A spin glass with local fields on the Shastry–Sutherland lattice, repeating every 24 sites

The infinite Shastry–Sutherland lattice has sites (1,−2), (−2,−1), (2,1), (−1,2), repeated with periods (6,0) and (0,6), with metric R² = x² + y². Spins σ = ±1 have H = −Σ J σσ′ − Σ η σ, with bonds on the pairs at R² = 8 and those at 10. The couplings have periods (18,0) and (0,12). A cell's sites are a (1,−2), b (7,−2), c (13,−2), d (−2,−1), e (4,−1), f (10,−1), g (2,1), h (8,1), i (14,1), j (−1,2), k (5,2), l (11,2), m (1,4), n (7,4), o (13,4), p (−2,5), q (4,5), r (10,5), s (2,7), t (8,7), u (14,7), v (−1,8), w (5,8), x (11,8). Two letters name a bond, which may cross into the next cell. Unless listed, J = 1 and η = 0.

Sample 1: J = −1 on tw; η = −1 on p; η = 1 on c, f, q; η = −2 on b, m; η = 2 on h, t.
Sample 2: J = −1 on ad, ag, fx, gk, mp, ms, nt, qs; η = −1 on d, f, o; η = 1 on a, c, m; η = −2 on t, v; η = 2 on i, j, l, q.
Sample 3: J = −1 on dj, dv, ew, fh, gj, hk, hn, mq, nq, qw, rt, rx; η = −1 on g, j, q; η = 1 on n, w; η = −2 on m; η = 2 on c, f, r, v.
Sample 4: J = −1 on ad, as, bw, di, ew, fh, hn, qs, rx; η = −1 on m, o; η = 1 on v; η = −2 on f, p, u; η = 2 on s.

Bound each sample's ground-state energy per cell, E₀, over all configurations of the infinite lattice.

Per cell, E = −S + 2W, where S is the sum of the strengths |J| and |η|, and W is that sum over the broken (positive) terms. A loop with a negative product of J, or a path [a…b] with a negative product of J and its two end fields, must break one of these terms. If such loops and paths are weighted so that those through each term add to at most its strength, their total weight is at most W. Those tried here repeat no letter, paths have at most 6 terms, and loops must close in the infinite lattice.

Sample 1 has S = 72. Its shortest candidates have 3 terms ([bf], [bh], [bt], [mq], btw), and the best weights give W ≥ 4. Breaking bf, bh, bt, mq in every cell would pay for these, but gives nqwt no break. Allowing up to 4, 5 terms (15, 63 candidates) gives 5, 6.
The certificate puts weight 1 on btw, [bh], [bf], [mq], [cup], [hkgm]. So E₀ ≥ −72 + 2·6 = −60.
Setting σ = +1 on the whole cell breaks tw, b, m, p (a single letter is a field), so W = 6 and E₀ = −60. The shortest loops and paths proved 67% of W.

Sample 2 has S = 78. Its shortest candidates have 3 terms ([av], [cd], [cf], [di], [dj], [fl], [io], [lo], adv, aeg, cfx, egk, jmp, nrt, qsw), and the best weights give W ≥ 9. Breaking av, cf, eg, fl, jm, nr, qs, d, o in every cell would pay for these, but gives advs no break. Allowing up to 4, 5 terms (59, 189 candidates) gives 13, 15.
The certificate puts weight 1 on aeg, adv, cfx, jmp, qsw, [dj], [io], gkqm, nrxt, [asm], [cuv], [fhnq], [ilrt], [lopv], [lhbt]. So E₀ ≥ −78 + 2·15 = −48.
Setting σ = +1 on the whole cell breaks ad, ag, fx, gk, mp, ms, nt, qs, d, f, o, t, v, so W = 15 and E₀ = −48. The shortest loops and paths proved 60% of W. A ground state can break terms with spare strength only at zero density, and here these are be, bf, bw, cd, ci, di, ek, ew, fl, gj, hk, ij, kn, or, ou, pu, sv, tw, ux, j, q.

Sample 3 has S = 75. Its shortest candidates have 3 terms ([gj], [mq], adv, bew, bfh, dij, fhl, gjm, knq, mqs, nrt, qsw), and the best weights give W ≥ 9. Breaking ad, be, di, fh, gj, kn, mq, nr, qs in every cell would pay for these, but gives aews no break. Allowing up to 4, 5 terms (46, 151 candidates) gives 13, 14.
The certificate puts weight 1 on adv, bfh, bew, dij, gjm, knq, nrt, qsw, [mq], [cxr], [jpv], [flhn], [gasv], [mpor]. So E₀ ≥ −75 + 2·14 = −47.
Setting σ = −1 only on h, q breaks bh, dj, dv, ew, gj, hl, kq, qs, rt, rx, g, j, m, so W = 14 and E₀ = −47. The shortest loops and paths proved 64% of W.

Sample 4 has S = 71. Its shortest candidates have 3 terms ([ms], [pv], [uv], adv, asv, bfh, btw, cdi, dij, fhl, hkn, mqs, qsw, rtx), and the best weights give W ≥ 9. Breaking av, bt, di, fh, hk, ms, qs, rt, v in every cell would pay for these, but gives adjg no break. Allowing up to 4 terms (30 candidates) gives 10.
The certificate puts weight 1 on adv, btw, dij, fhl, hkn, qsw, rtx, [ms], [uv], [pvs]. So E₀ ≥ −71 + 2·10 = −51.
Setting σ = +1 only on s, w breaks ad, di, fh, hn, ms, qw, rx, sv, tw, v, so W = 10 and E₀ = −51. The shortest loops and paths proved 90% of W.

All this took 2 s.